Building a superpotential for a power-law potential in four dimensions, one function at a time

In the continuum in four dimensions, H = −∇² + V(r) (ħ = 1, mass ½), with V(r) = r³. Bound the lowest level E with ℓ = 0 and with ℓ = 2 by factorizing H. Errors are relative to the kinetic energy.

Bounds are rounded outwards (lower ones down, upper ones up). Errors come from the printed numbers, unless stated otherwise.

For ℓ = 0 and any φ(r), let A = d/dr − 3/(2r) + φ. On reduced radial functions H = A†A + L, where L = V + φ′ + 3φ/r − φ², so E ≥ inf L (Barta), as A†A ≥ 0. If the solution of Au = 0 has a finite norm and energy, it gives the upper bound ⟨L⟩. Maximizing inf L is a convex problem. Of 34 candidate terms, each step adds the one that does best and can be rounded and proved in interval arithmetic, with near ties going to the shorter formula. A few of the others, picked by rank, are compared with it, using unrounded and uncertified optima. The tables give each step's bounds, L at a few radii, and the time to round and prove the lower bound. Errors are measured from the middle of the node count's interval.

1. Alone, r leaves an error of 10%. Using r/√(25 + r²) instead would make it 1.3 times as large, and using r/(25 + r²) instead would make it 1.5 times as large. With φ = 1.35r, L = 5.4 − 1.8225r² + r³ ≥ 4.5, tightest at r ≈ 1.2. Here u = r^(3/2) exp(−0.675r²).
2. Adding r/√(4 + r²) removes 98% of the error. That gain would be 99% as large with r e^(−0.25r²), under 1% with √(2 + r) and under 1% with a constant. With φ = 2.45r − 2.4823r/√(4 + r²), L = 9.8 − 6.0025r² + r³ − 9.9292/√(4 + r²) + 12.16327r²/√(4 + r²) − 6.16181329r²/(4 + r²) + 2.4823r²/(4 + r²)^(3/2) ≥ 4.7835, tightest at r ≈ 0.76 and 1.6. Here u = r^(3/2) exp(2.4823√(4 + r²) − 1.225r²).
3. Adding r e^(−0.04r²) removes 28% of the error. That gain would be 97% as large with r/√(25 + r²), under 1% with √(2 + r) and under 1% with a constant. With φ = 2.65r − 2.13r/√(4 + r²) − 0.3701r e^(−0.04r²), L = 10.6 − 7.0225r² + r³ − 8.52/√(4 + r²) + 11.289r²/√(4 + r²) − 1.4804e^(−0.04r²) + 1.991138r²e^(−0.04r²) − 4.5369r²/(4 + r²) − 1.576626r²e^(−0.04r²)/√(4 + r²) − 0.13697401r²e^(−0.08r²) + 2.13r²/(4 + r²)^(3/2) ≥ 4.7853, tightest at r ≈ 0.91 and 1.7.
4. Adding r/√(0.25 + r²) removes 69% of the error. That gain would be 76% as large with r/(0.25 + r²). With φ = 2.76r − 1.74r/√(4 + r²) − 0.644r e^(−0.04r²) − 0.02442r/√(0.25 + r²), φ′ = 2.76 − 6.96/(4 + r²)^(3/2) + 0.02576(2r² − 25)e^(−0.04r²) − 0.04884/(1 + 4r²)^(3/2) and L ≥ 4.7885, tightest at r ≈ 0.031, 0.97 and 1.7.
5. Adding r/(0.25 + r²) removes 87% of the error. That gain would be 81% as large with r e^(−5r). With φ = 2.827r − 1.39r/√(4 + r²) − 0.8392r e^(−0.04r²) − 0.08057r/√(0.25 + r²) + 0.0177r/(0.25 + r²), φ′ = 2.827 − 5.56/(4 + r²)^(3/2) + 0.033568(2r² − 25)e^(−0.04r²) − 0.16114/(1 + 4r²)^(3/2) − 0.0708(1 + 2r)(2r − 1)/(1 + 4r²)² and L ≥ 4.78973, tightest at r ≈ 0.55, 1.1 and 1.8.

A validated node count gives 4.78991826 < E < 4.78991827, with a kinetic energy near 2.87.
step | lower | error | upper | error | L(0.3) | L(0.71) | L(1.1) | L(1.5) | L(2) | time
1 | 4.5 | 10% | 4.819 | 1.0% | 5.26 | 4.84 | 4.53 | 4.67 | 6.11 | 7 ms
2 | 4.7835 | 0.22% | 4.789982 | 0.0022% | 4.8098 | 4.7839 | 4.7873 | 4.7838 | 4.8389 | 70 ms
3 | 4.7853 | 0.16% | 4.7899275 | 0.00032% | 4.8292 | 4.7888 | 4.7868 | 4.7871 | 4.7984 | 0.1 s
4 | 4.7885 | 0.049% | 4.7899194 | 0.000040% | 4.7928 | 4.7903 | 4.7889 | 4.7893 | 4.7925 | 0.2 s
5 | 4.78973 | 0.0066% | 4.789918297 | 1.1×10⁻⁶% | 4.79333 | 4.78989 | 4.78974 | 4.78984 | 4.79005 | 0.4 s

Refitting without one term multiplies the final unrounded error by 240 (r), 64 (r/√(4 + r²)), 29 (r e^(−0.04r²)), 12 (r/√(0.25 + r²)) and 7.5 (r/(0.25 + r²)). At step 5 the dual optimum (uncertified), the lowest-energy distribution that these terms can't rule out, puts probabilities 0.20, 0.64 and 0.16 at r ≈ 0.531, 1.12 and 1.83. Its ⟨r⟩ ≈ 1.12 and ⟨V⟩ ≈ 1.91 compare with the true 1.12 and 1.92.

For ℓ = 2, L = V + φ′ + 7φ/r − φ².

1. Alone, r leaves an error of 5.5%. Using r/√(25 + r²) instead would make it 1.4 times as large, and using r/(25 + r²) instead would make it 1.8 times as large. With φ = 1.55r, L = 12.4 − 2.4025r² + r³ ≥ 10.34, tightest at r ≈ 1.6. Here u = r^(7/2) exp(−0.775r²).
2. Adding r/√(4 + r²) removes 92% of the error. That gain would be 99% as large with r e^(−0.25r²). With φ = 2.4r − 2.126r/√(4 + r²), L = 19.2 − 5.76r² + r³ − 17.008/√(4 + r²) + 10.2048r²/√(4 + r²) − 4.519876r²/(4 + r²) + 2.126r²/(4 + r²)^(3/2) ≥ 10.666, tightest at r ≈ 0.55 and 1.7. Here u = r^(7/2) exp(2.126√(4 + r²) − 1.2r²).
3. Adding r e^(−0.04r²) removes 93% of the error. That gain would be 99% as large with r/√(25 + r²). With φ = 2.79r − 1.34r/√(4 + r²) − 0.76724r e^(−0.04r²), L = 22.32 − 7.7841r² + r³ − 10.72/√(4 + r²) + 7.4772r²/√(4 + r²) − 6.13792e^(−0.04r²) + 4.3425784r²e^(−0.04r²) − 1.7956r²/(4 + r²) − 2.0562032r²e^(−0.04r²)/√(4 + r²) − 0.5886572176r²e^(−0.08r²) + 1.34r²/(4 + r²)^(3/2) ≥ 10.6907, tightest at r ≈ 1.3 and 2.0.

A validated node count gives 10.69247163 < E < 10.69247165, with a kinetic energy near 6.42.
step | lower | error | upper | error | L(0.7) | L(1.1) | L(1.5) | L(1.9) | L(3) | time
1 | 10.34 | 5.5% | 10.721 | 0.44% | 11.57 | 10.82 | 10.37 | 10.59 | 17.78 | 10 ms
2 | 10.666 | 0.41% | 10.69297 | 0.0078% | 10.670 | 10.686 | 10.675 | 10.676 | 12.395 | 60 ms
3 | 10.6907 | 0.028% | 10.6924730 | 0.000021% | 10.7160 | 10.6921 | 10.6914 | 10.6911 | 10.794 | 0.1 s

At step 3 the dual optimum (uncertified), the lowest-energy distribution that these terms can't rule out, puts probabilities 0.64 and 0.36 at r ≈ 1.27 and 2.02. Its ⟨r⟩ ≈ 1.54 and ⟨V⟩ ≈ 4.28 compare with the true 1.54 and 4.28.

These factorizations alone put the excitation energy between 5.9007 and 5.9028.